Which parts of the repulsion open the window

Example 1: ZnHO⁻ with its Zn–O bond stretched to 2.10 Å (singlet), in the valence orbitals of 6-31G

ZnHO⁻, bent to 120°, with its Zn–O bond stretched from 1.63 to 2.10 Å. Its nuclei are fixed at these points, in Å:
Zn 0.073 0.406 0
H −1.217 1.318 0
O −0.121 −1.686 0
We keep 20 electrons in 14 localized RHF/6-31G valence orbitals, freeze 20 core electrons and leave out everything beyond the span of the intrinsic atomic orbitals (built on a minimal ANO-RCC basis, with the valence p shell on Zn). Filled in Hartree–Fock: 1 = dxz(Zn), 2 = d(Zn), 3 = dyz(Zn), 4 = d′(Zn), 5 = d′′(Zn), 6 = σ(Zn–H), 7 = σ(Zn–O), 8 = s(O), 9 = p(O), 10 = pz(O). Empty: 11 = pz(Zn), 12 = p(Zn), 13 = σ*(Zn–H), 14 = sp(Zn) − p(O).

H is the Hamiltonian in these orbitals, defined by its integrals rounded to doubles, and E₀ is its lowest singlet energy, in this finite basis and not the continuum. Energies are in millihartree, measured from the Hartree–Fock energy, rounded to −1852.76248 hartree. Hartree–Fock means the solution that our iterations reach, which need not be the lowest. Bounds are proved, rounding errors included, and other numbers are only computed. The bounds are rounded outwards, and the windows between them come from the printed numbers. A solve can stop short of its optimum, usually by under 0.1 millihartree, so two solves of the same program can differ slightly.

A lower bound L comes from a semidefinite program that writes H − L as a sum of squares, plus terms that vanish at this electron number and spin. The P, Q and G conditions supply the squares O†O in which O is a sum of terms a_p a_q (P), of terms a†_p a†_q (Q), or of terms a†_p a_q and a constant (G). The T2′ condition supplies (C + u)†(C + u) + (C + v)(C + v)†, whose three-body parts cancel. Here C is a sum of cubic terms a†_p a_q a_r, and u and v are sums of single annihilators. The T1 condition supplies C†C + CC† with C a sum of terms a_p a_q a_r. For a singlet, T1 and T2′ each split by the spin of C, into a doublet and a quartet part. The quartet part of T2′ has no u or v, so it is plain T2. The dual program minimizes the energy over one- and two-electron density matrices that give the vanishing terms a zero mean and no allowed square a negative one. No real state need have these relaxed density matrices. A square's mean is a quadratic form in its coefficients, so each condition says that this form's matrix has no negative eigenvalue. To write it, we normal-order the terms with respect to Hartree–Fock, and count distinct products of spin-orbital operators as orthonormal.

In the tables of lower bounds, each row adds its own conditions to P, Q and G. T2′ there means its doublet part. Some rows restrict the index triples pqr of C, but not u and v. Occupied means filled in Hartree–Fock. Before the bound comes the lowest eigenvalue of the added matrix at the relaxed density matrices of P, Q and G, in thousandths. A negative eigenvalue is a violation, and any above −0.05 is shown as 0. Upper bounds come from selected-CI trial states of up to about a million determinants. For each state we try two or more choices of orbitals and starting point, suggested by a rough solve with the whole T2′ doublet, and keep the most promising. The number in brackets after each upper bound is the state's second-order perturbation correction, which estimates how far the bound is from the truth, unless the search has missed a lower state. Where a second-order correction has too many terms to sum, we estimate it from a random sample of them.

Write H as its Hartree–Fock energy plus F + V, where F is the Fock operator and V the repulsion, both normal-ordered with respect to Hartree–Fock. Without V the lower bound would be exact: the orbital energies have a gap of 317, and for any chemical potential μ in that gap, F − μ(N̂ − N) is a sum of squares, where N̂ counts the electrons and N is their number. To see what makes it inexact we now alter H, and let E₀ be the lowest singlet energy of each altered Hamiltonian.

First we raise the energy of every empty orbital in F by δ, which weakens the correlation. Let E₂ be the second-order (MP2) energy. From the second table on, the exponent is the power of E₂ that the window follows since the table before, wherever both windows exceed 0.02.

At δ = 2000, E₂ = −17.3 and E₀ ≤ −17.895 (0.00).
conditions | T2′ triples | lowest eigenvalue | E₀ ≥ | window
P, Q and G alone | 0 | – | −19.368 | 1.473
T1 | – | −0.3 | −18.632 | 0.737
T2 quartet | – | −0.3 | −18.330 | 0.435
T2′ with a repeated index | 560 | −0.5 | −18.687 | 0.792
T2′ in full | 2744 | −0.7 | −17.902 | 0.007

At δ = 600, E₂ = −38.4 and E₀ ≤ −42.454 (0.00).
conditions | T2′ triples | lowest eigenvalue | E₀ ≥ | window | exponent
P, Q and G alone | 0 | – | −46.290 | 3.836 | 1.2
T1 | – | −1.7 | −44.431 | 1.977 | 1.2
T2 quartet | – | −1.6 | −43.827 | 1.373 | 1.4
T2′ with a repeated index | 560 | −2.7 | −44.664 | 2.210 | 1.3
T2′ in full | 2744 | −3.8 | −42.523 | 0.069 | –

At δ = 150, E₂ = −65.2 and E₀ ≤ −81.199 (0.00).
conditions | T2′ triples | lowest eigenvalue | E₀ ≥ | window | exponent
P, Q and G alone | 0 | – | −90.343 | 9.144 | 1.6
T1 | – | −5.7 | −86.492 | 5.293 | 1.9
T2 quartet | – | −5.0 | −85.715 | 4.516 | 2.2
T2′ with a repeated index | 560 | −8.1 | −87.227 | 6.028 | 1.9
T2′ in full | 2744 | −13.7 | −81.706 | 0.507 | 3.8

At δ = 0, E₂ = −86.4 and E₀ ≤ −123.801 (0.00).
conditions | T2′ triples | lowest eigenvalue | E₀ ≥ | window | exponent
P, Q and G alone | 0 | – | −140.694 | 16.893 | 2.2
T1 | – | −11.4 | −135.172 | 11.371 | 2.7
T2 quartet | – | −10.7 | −134.750 | 10.949 | 3.1
T2′ with a repeated index | 560 | −15.1 | −136.356 | 12.555 | 2.6
T2′ in full | 2744 | −28.0 | −125.696 | 1.895 | 4.7

At δ = −60, E₂ = −100.0 and E₀ ≤ −162.734 (0.00).
conditions | T2′ triples | lowest eigenvalue | E₀ ≥ | window | exponent
P, Q and G alone | 0 | – | −187.965 | 25.231 | 2.7
T1 | – | −18.1 | −181.102 | 18.368 | 3.3
T2 quartet | – | −18.1 | −181.617 | 18.883 | 3.7
T2′ with a repeated index | 560 | −22.6 | −182.525 | 19.791 | 3.1
T2′ in full | 2744 | −44.2 | −167.575 | 4.841 | 6.4

Now we go back to the true F and V, but keep only some classes of V's terms. The class (pq|rs) holds the terms that move one electron from q to p and another from s to r, and their adjoints, where f is a filled orbital and e an empty one.
- (fe|fe): double excitations.
- (fe|ef): exchange between a hole and a particle.
- (ff|ee): attraction between a hole and a particle.
- (ff|ff): scattering of two holes.
- (ee|ee): scattering of two particles.
- (ff|fe): a hole making a particle–hole pair.
- (ee|fe): a particle making a particle–hole pair.
We start from all of them. Each round tries removing each class but the double excitations, and keeps the removal that leaves the narrowest T2′ window. We never keep the attraction without both kinds of scattering, which balance it. Before each result we give the first-order change in energy, from the previous trial state. The count of electrons is for the new trial state.

Round 1.
removed | first-order change | electrons in empty orbitals | E₀ ≤ | with P, Q and G, ≥ | window | lowest T2′ eigenvalue | with T2′, ≥ | window
(fe|ef) | −92.9 | 1.955 | −359.70 (0.00) | −450.75 | 91.05 | −123.9 | −388.46 | 28.76
(ff|ee) | 320.9 | 0.035 | −37.25 (0.00) | −37.92 | 0.67 | −0.5 | −37.40 | 0.15
(ff|ff) and (ff|ee) | 223.4 | 0.060 | −47.96 (0.00) | −50.11 | 2.15 | −1.6 | −48.16 | 0.20
(ee|ee) and (ff|ee) | 249.3 | 0.049 | −43.83 (0.00) | −45.27 | 1.44 | −1.3 | −43.99 | 0.16
(ff|fe) | 67.6 | 0.515 | −125.89 (0.00) | −145.97 | 20.08 | −38.0 | −127.41 | 1.52
(ee|fe) | 3.7 | 1.601 | −181.18 (0.00) | −218.12 | 36.94 | −75.3 | −187.27 | 6.09
We remove (ff|ee).

Round 2.
removed | first-order change | electrons in empty orbitals | E₀ ≤ | with P, Q and G, ≥ | window | lowest T2′ eigenvalue | with T2′, ≥ | window
(fe|ef) | −9.0 | 0.070 | −50.41 (0.00) | −51.73 | 1.32 | −1.2 | −50.81 | 0.40
(ff|ff) | −8.0 | 0.060 | −47.96 (0.00) | −50.11 | 2.15 | −1.6 | −48.16 | 0.20
(ee|ee) | −5.5 | 0.049 | −43.83 (0.00) | −45.27 | 1.44 | −1.3 | −43.99 | 0.16
(ff|fe) | 4.2 | 0.031 | −36.10 (0.00) | −36.68 | 0.58 | −0.5 | −36.21 | 0.11
(ee|fe) | 0.1 | 0.036 | −37.92 (0.00) | −38.52 | 0.60 | −0.5 | −38.04 | 0.12
We remove (ff|fe).

Last, we sort V's terms by how local they are. Put each empty orbital with the filled orbital that it has the largest exchange integral with. That gives the domains {1}, {2}, {3}, {4}, {5}, {6, 13}, {7, 14}, {8}, {9, 12} and {10, 11}, each with one pair of electrons. We keep all of F. The only terms that the last row lacks are those that transfer two electrons between domains.
terms kept | first-order change | electrons in empty orbitals | E₀ ≤ | with P, Q and G, ≥ | window | lowest T2′ eigenvalue | with T2′, ≥ | window
all four indices in one domain | – | 0.297 | −70.61 (0.00) | −70.90 | 0.29 | −2.4 | −70.64 | 0.03
also those that leave each electron in its own domain | −5.9 | 0.620 | −112.84 (0.00) | −120.87 | 8.03 | −25.7 | −114.58 | 1.74
also those that swap electrons between two domains | 7.9 | 0.567 | −109.32 (0.00) | −118.51 | 9.19 | −27.0 | −111.11 | 1.79
also those that transfer one electron in all | 6.7 | 0.469 | −117.25 (0.00) | −130.37 | 13.12 | −22.9 | −118.99 | 1.74

Example 2: glycolonitrile with its C2–H7 bond stretched to 1.50 Å, in the valence orbitals of 6-31G

The definitions and methods carry over from above, with every symbol now referring to this example.

Glycolonitrile (C₂H₃NO, SMILES OCC#N, with its heavy atoms numbered from the left), with its C2–H7 bond stretched from 1.10 to 1.50 Å. Its nuclei are fixed at these points, in Å:
O 0.091 −0.457 −1.493
C2 −0.048 0.584 −0.556
C3 −0.003 0.117 0.818
N 0.006 −0.294 1.884
H5 −0.563 −1.144 −1.318
H6 −0.993 1.135 −0.7
H7 1.098 1.521 −0.793
We keep 22 electrons in 19 localized RHF/6-31G valence orbitals, freeze 8 core electrons and leave out everything beyond the span of the intrinsic atomic orbitals (built on a minimal ANO-RCC basis). Filled in Hartree–Fock: 1 = sp(O), 2 = p(O), 3 = σ(O–C2), 4 = σ(O–H5), 5 = σ(C2–C3), 6 = σ(C2–H6), 7 = σ(C2–H7), 8 = σ(C3–N), 9 = π(C3–N), 10 = π′(C3–N), 11 = sp(N). Empty: 12 = σ*(O–C2), 13 = σ*(O–H5), 14 = σ*(C2–C3), 15 = σ*(C2–H6), 16 = σ*(C2–H7), 17 = σ*(C3–N), 18 = π*(C3–N), 19 = π*′(C3–N).

Energies are in millihartree, measured from the Hartree–Fock energy, rounded to −206.60795 hartree.

In the tables of lower bounds, each row adds its own conditions to P, Q and G. Before the bound comes the lowest eigenvalue of the added matrix at the relaxed density matrices of P, Q and G (in the last row, of T1 and the T2 quartet at those of T2′), in thousandths.

Write H as its Hartree–Fock energy plus F + V, where F is the Fock operator and V the repulsion, both normal-ordered with respect to Hartree–Fock. Without V the lower bound would be exact: the orbital energies have a gap of 651, and for any chemical potential μ in that gap, F − μ(N̂ − N) is a sum of squares, where N̂ counts the electrons and N is their number.

First we raise the energy of every empty orbital in F by δ, which weakens the correlation.

At δ = 1500, E₂ = −96.4 and E₀ ≤ −101.311 (−0.01).
conditions | T2′ triples | lowest eigenvalue | E₀ ≥ | window
P, Q and G alone | 0 | – | −123.542 | 22.231
T2 quartet | – | −1.9 | −109.960 | 8.649
T2′ with at least two indices occupied | 4235 | −4.4 | −102.753 | 1.442
T2′ in full | 6859 | −5.9 | −101.437 | 0.126
T2′, T1 and the T2 quartet | – | 0 | −101.437 | 0.126

At δ = 500, E₂ = −155.5 and E₀ ≤ −170.005 (−0.05).
conditions | T2′ triples | lowest eigenvalue | E₀ ≥ | window | exponent
P, Q and G alone | 0 | – | −209.176 | 39.171 | 1.2
T2 quartet | – | −5.4 | −187.656 | 17.651 | 1.5
T2′ with at least two indices occupied | 4235 | −12.5 | −175.488 | 5.483 | 2.8
T2′ in full | 6859 | −16.5 | −170.657 | 0.652 | 3.4
T2′, T1 and the T2 quartet | – | 0 | −170.657 | 0.652 | 3.4

At δ = 200, E₂ = −191.8 and E₀ ≤ −216.317 (−0.14).
conditions | T2′ triples | lowest eigenvalue | E₀ ≥ | window | exponent
P, Q and G alone | 0 | – | −268.263 | 51.946 | 1.3
T2 quartet | – | −8.7 | −242.189 | 25.872 | 1.8
T2′ with at least two indices occupied | 4235 | −19.8 | −226.863 | 10.546 | 3.1
T2′ in full | 6859 | −26.1 | −217.761 | 1.444 | 3.8
T2′, T1 and the T2 quartet | – | 0 | −217.761 | 1.444 | 3.8

At δ = 0, E₂ = −228.3 and E₀ ≤ −267.942 (−0.35).
conditions | T2′ triples | lowest eigenvalue | E₀ ≥ | window | exponent
P, Q and G alone | 0 | – | −335.846 | 67.904 | 1.5
T2 quartet | – | −12.9 | −305.539 | 37.597 | 2.1
T2′ with at least two indices occupied | 4235 | −28.9 | −287.207 | 19.265 | 3.5
T2′ in full | 6859 | −38.8 | −270.927 | 2.985 | 4.2
T2′, T1 and the T2 quartet | – | 0 | −270.926 | 2.984 | 4.2

At δ = −200, E₂ = −284.3 and E₀ ≤ −366.815 (−1.3).
conditions | T2′ triples | lowest eigenvalue | E₀ ≥ | window | exponent
P, Q and G alone | 0 | – | −470.367 | 103.552 | 1.9
T2 quartet | – | −23.9 | −435.337 | 68.522 | 2.7
T2′ with at least two indices occupied | 4235 | −53.2 | −413.717 | 46.902 | 4.1
T2′ in full | 6859 | −76.9 | −375.888 | 9.073 | 5.1
T2′, T1 and the T2 quartet | – | −0.3 | −375.887 | 9.072 | 5.1

Now we go back to the true F and V, but keep only some classes of V's terms.
We start from all of them.

Round 1.
removed | first-order change | electrons in empty orbitals | E₀ ≤ | with P, Q and G, ≥ | window | lowest T2′ eigenvalue | with T2′, ≥ | window
(fe|ef) | −117.6 | 1.221 | −536.95 (−3.2) | −769.65 | 232.70 | −182.7 | −549.71 | 12.76
(ff|ee) | 414.2 | 0.054 | −115.76 (−0.01) | −119.69 | 3.93 | −1.0 | −116.53 | 0.77
(ff|ff) and (ff|ee) | 301.8 | 0.074 | −134.73 (−0.02) | −144.80 | 10.07 | −2.6 | −135.58 | 0.85
(ee|ee) and (ff|ee) | 303.6 | 0.073 | −133.67 (−0.02) | −143.47 | 9.80 | −2.7 | −134.46 | 0.79
(ff|fe) | 5.8 | 0.373 | −277.09 (−0.42) | −417.63 | 140.54 | −85.6 | −283.76 | 6.67
(ee|fe) | 3.1 | 0.373 | −278.33 (−0.48) | −411.21 | 132.88 | −79.4 | −284.81 | 6.48
We remove (ff|ee).

Round 2.
removed | first-order change | electrons in empty orbitals | E₀ ≤ | with P, Q and G, ≥ | window | lowest T2′ eigenvalue | with T2′, ≥ | window
(fe|ef) | −24.0 | 0.089 | −148.74 (−0.02) | −154.84 | 6.10 | −1.4 | −150.41 | 1.67
(ff|ff) | −16.0 | 0.074 | −134.73 (−0.02) | −144.80 | 10.07 | −2.6 | −135.58 | 0.85
(ee|ee) | −15.2 | 0.073 | −133.67 (−0.02) | −143.47 | 9.80 | −2.7 | −134.46 | 0.79
(ff|fe) | 0.7 | 0.054 | −116.28 (−0.01) | −121.13 | 4.85 | −1.1 | −117.09 | 0.81
(ee|fe) | 0.3 | 0.055 | −116.51 (−0.01) | −121.31 | 4.80 | −1.2 | −117.35 | 0.84
We remove (ee|ee).

Round 3.
removed | first-order change | electrons in empty orbitals | E₀ ≤ | with P, Q and G, ≥ | window | lowest T2′ eigenvalue | with T2′, ≥ | window
(fe|ef) | −31.3 | 0.130 | −178.84 (−0.04) | −194.35 | 15.51 | −4.1 | −180.79 | 1.95
(ff|ff) | −22.0 | 0.110 | −161.22 (−0.05) | −197.69 | 36.47 | −14.6 | −161.76 | 0.54
(ff|fe) | 1.1 | 0.074 | −134.52 (−0.02) | −146.58 | 12.06 | −2.9 | −135.37 | 0.85
(ee|fe) | 0.5 | 0.074 | −134.83 (−0.02) | −146.27 | 11.44 | −2.7 | −135.65 | 0.82
We remove (ff|ff).

Last, we sort V's terms by how local they are. Put each empty orbital with the filled orbital that it has the largest exchange integral with. That gives the domains {1}, {2}, {3, 12}, {4, 13}, {5, 14}, {6, 15}, {7, 16}, {8, 17}, {9, 18}, {10, 19} and {11}, each with one pair of electrons.
terms kept | first-order change | electrons in empty orbitals | E₀ ≤ | with P, Q and G, ≥ | window | lowest T2′ eigenvalue | with T2′, ≥ | window
all four indices in one domain | – | 0.252 | −151.09 (0.00) | −151.74 | 0.65 | −21.1 | −151.11 | 0.02
also those that leave each electron in its own domain | −0.5 | 0.257 | −221.55 (0.00) | −227.32 | 5.77 | −30.9 | −222.32 | 0.77
also those that swap electrons between two domains | 12.2 | 0.293 | −224.04 (−0.01) | −243.08 | 19.04 | −27.6 | −225.14 | 1.10
also those that transfer one electron in all | −5.4 | 0.319 | −250.54 (−0.13) | −295.74 | 45.20 | −38.3 | −252.65 | 2.11

Example 3: the molecule BClH₂O (SMILES OBCl) with its B–O–H4 angle at 160°, in the valence orbitals of 6-31G

The definitions and methods carry over from above, with every symbol now referring to this example.

The molecule BClH₂O (SMILES OBCl), with its B–O–H4 angle set to 160°. Its nuclei are fixed at these points, in Å:
O −1.221 1.052 0
B 0.068 0.767 0
Cl 0.633 −0.872 0
H4 −2.173 0.926 0
H5 0.837 1.648 0
We keep 18 electrons in 14 localized RHF/6-31G valence orbitals, freeze 14 core electrons and leave out everything beyond the span of the intrinsic atomic orbitals (built on a minimal ANO-RCC basis). Filled in Hartree–Fock: 1 = py(O), 2 = pz(O), 3 = σ(O–B), 4 = σ(O–H4), 5 = σ(B–Cl), 6 = σ(B–H5), 7 = sp(Cl), 8 = pz(Cl), 9 = p(Cl). Empty: 10 = σ*(O–B), 11 = σ*(O–H4), 12 = pz(B), 13 = σ*(B–Cl), 14 = σ*(B–H5).

Energies are in millihartree, measured from the Hartree–Fock energy, rounded to −560.20146 hartree.

In the tables of lower bounds, each row adds its own conditions to P, Q and G. Before the bound comes the lowest eigenvalue of the added matrix at the relaxed density matrices of P, Q and G, in thousandths.

Write H as its Hartree–Fock energy plus F + V, where F is the Fock operator and V the repulsion, both normal-ordered with respect to Hartree–Fock. Without V the lower bound would be exact: the orbital energies have a gap of 636, and for any chemical potential μ in that gap, F − μ(N̂ − N) is a sum of squares, where N̂ counts the electrons and N is their number.

First we raise the energy of every empty orbital in F by δ, which weakens the correlation.

At δ = 2000, E₂ = −28.8 and E₀ ≤ −30.715 (0.00).
conditions | T2′ triples | lowest eigenvalue | E₀ ≥ | window
P, Q and G alone | 0 | – | −36.468 | 5.753
T1 | – | −0.6 | −33.430 | 2.715
T2 quartet | – | −0.6 | −32.580 | 1.865
T2′ with a repeated index | 560 | −0.9 | −34.431 | 3.716
T2′ in full | 2744 | −1.5 | −30.731 | 0.016

At δ = 800, E₂ = −45.5 and E₀ ≤ −50.906 (0.00).
conditions | T2′ triples | lowest eigenvalue | E₀ ≥ | window | exponent
P, Q and G alone | 0 | – | −61.284 | 10.378 | 1.3
T1 | – | −1.8 | −55.879 | 4.973 | 1.3
T2 quartet | – | −1.7 | −54.679 | 3.773 | 1.5
T2′ with a repeated index | 560 | −2.7 | −57.674 | 6.768 | 1.3
T2′ in full | 2744 | −4.5 | −50.981 | 0.075 | –

At δ = 200, E₂ = −64.6 and E₀ ≤ −77.293 (0.00).
conditions | T2′ triples | lowest eigenvalue | E₀ ≥ | window | exponent
P, Q and G alone | 0 | – | −95.113 | 17.820 | 1.5
T1 | – | −4.7 | −86.354 | 9.061 | 1.7
T2 quartet | – | −4.4 | −84.908 | 7.615 | 2.0
T2′ with a repeated index | 560 | −7.2 | −89.249 | 11.956 | 1.6
T2′ in full | 2744 | −11.5 | −77.588 | 0.295 | 3.9

At δ = 0, E₂ = −75.5 and E₀ ≤ −94.699 (0.00).
conditions | T2′ triples | lowest eigenvalue | E₀ ≥ | window | exponent
P, Q and G alone | 0 | – | −118.560 | 23.861 | 1.9
T1 | – | −7.6 | −107.526 | 12.827 | 2.2
T2 quartet | – | −7.0 | −106.075 | 11.376 | 2.6
T2′ with a repeated index | 560 | −11.1 | −111.085 | 16.386 | 2.0
T2′ in full | 2744 | −18.0 | −95.294 | 0.595 | 4.5

At δ = −200, E₂ = −91.2 and E₀ ≤ −126.321 (0.00).
conditions | T2′ triples | lowest eigenvalue | E₀ ≥ | window | exponent
P, Q and G alone | 0 | – | −163.844 | 37.523 | 2.4
T1 | – | −14.5 | −149.420 | 23.099 | 3.1
T2 quartet | – | −12.8 | −148.096 | 21.775 | 3.4
T2′ with a repeated index | 560 | −17.7 | −153.594 | 27.273 | 2.7
T2′ in full | 2744 | −33.9 | −128.096 | 1.775 | 5.8

Now we go back to the true F and V, but keep only some classes of V's terms.
We start from the double excitations alone. Each round tries adding each other class, and keeps the addition that leaves the narrowest T2′ window.

Round 1.
added | first-order change | electrons in empty orbitals | E₀ ≤ | with P, Q and G, ≥ | window | lowest T2′ eigenvalue | with T2′, ≥ | window
nothing, so (fe|fe) alone | – | 0.063 | −75.17 (0.00) | −89.96 | 14.79 | −8.2 | −75.19 | 0.02
(fe|ef) | 19.3 | 0.041 | −60.54 (0.00) | −71.57 | 11.03 | −5.7 | −60.58 | 0.04
(ff|ee), (ff|ff) and (ee|ee) | −29.0 | 0.173 | −125.05 (0.00) | −166.98 | 41.93 | −35.6 | −126.03 | 0.98
(ff|ff) | 21.0 | 0.039 | −59.22 (0.00) | −63.39 | 4.17 | −1.8 | −59.39 | 0.17
(ee|ee) | 16.3 | 0.042 | −62.12 (0.00) | −66.28 | 4.16 | −1.8 | −62.33 | 0.21
(ff|fe) | 0.0 | 0.080 | −81.43 (0.00) | −103.24 | 21.81 | −11.7 | −81.73 | 0.30
(ee|fe) | 0.0 | 0.068 | −76.97 (0.00) | −96.02 | 19.05 | −9.7 | −77.08 | 0.11
We add (fe|ef).

Round 2.
added | first-order change | electrons in empty orbitals | E₀ ≤ | with P, Q and G, ≥ | window | lowest T2′ eigenvalue | with T2′, ≥ | window
(ff|ee), (ff|ff) and (ee|ee) | −18.7 | 0.090 | −89.10 (0.00) | −112.08 | 22.98 | −18.2 | −89.64 | 0.54
(ff|ff) | 13.9 | 0.027 | −49.51 (0.00) | −52.86 | 3.35 | −1.4 | −49.61 | 0.10
(ee|ee) | 11.0 | 0.029 | −51.47 (0.00) | −54.79 | 3.32 | −1.4 | −51.59 | 0.12
(ff|fe) | 0.0 | 0.047 | −63.17 (0.00) | −77.68 | 14.51 | −7.0 | −63.34 | 0.17
(ee|fe) | 0.0 | 0.043 | −61.45 (0.00) | −74.79 | 13.34 | −6.2 | −61.56 | 0.11
We add (ff|ff).

Round 3.
added | first-order change | electrons in empty orbitals | E₀ ≤ | with P, Q and G, ≥ | window | lowest T2′ eigenvalue | with T2′, ≥ | window
(ff|ee) and (ee|ee) | −21.5 | 0.090 | −89.10 (0.00) | −112.08 | 22.98 | −18.2 | −89.64 | 0.54
(ee|ee) | 7.0 | 0.021 | −43.45 (0.00) | −44.74 | 1.29 | −0.7 | −43.55 | 0.10
(ff|fe) | 0.0 | 0.029 | −50.96 (0.00) | −54.79 | 3.83 | −1.5 | −51.10 | 0.14
(ee|fe) | 0.0 | 0.028 | −50.04 (0.00) | −53.96 | 3.92 | −1.5 | −50.18 | 0.14
We add (ee|ee).

Last, we sort V's terms by how local they are. Put each empty orbital with the filled orbital that it has the largest exchange integral with. That gives the domains {1}, {2, 12}, {3, 10}, {4, 11}, {5, 13}, {6, 14}, {7}, {8} and {9}, each with one pair of electrons.
terms kept | first-order change | electrons in empty orbitals | E₀ ≤ | with P, Q and G, ≥ | window | lowest T2′ eigenvalue | with T2′, ≥ | window
all four indices in one domain | – | 0.051 | −44.99 (0.00) | −45.15 | 0.16 | −1.9 | −45.01 | 0.02
also those that leave each electron in its own domain | 0.5 | 0.069 | −64.48 (0.00) | −66.68 | 2.20 | −12.4 | −64.57 | 0.09
also those that swap electrons between two domains | 3.7 | 0.070 | −63.11 (0.00) | −67.35 | 4.24 | −13.5 | −63.21 | 0.10
also those that transfer one electron in all | −2.0 | 0.098 | −85.11 (0.00) | −103.09 | 17.98 | −14.4 | −85.57 | 0.46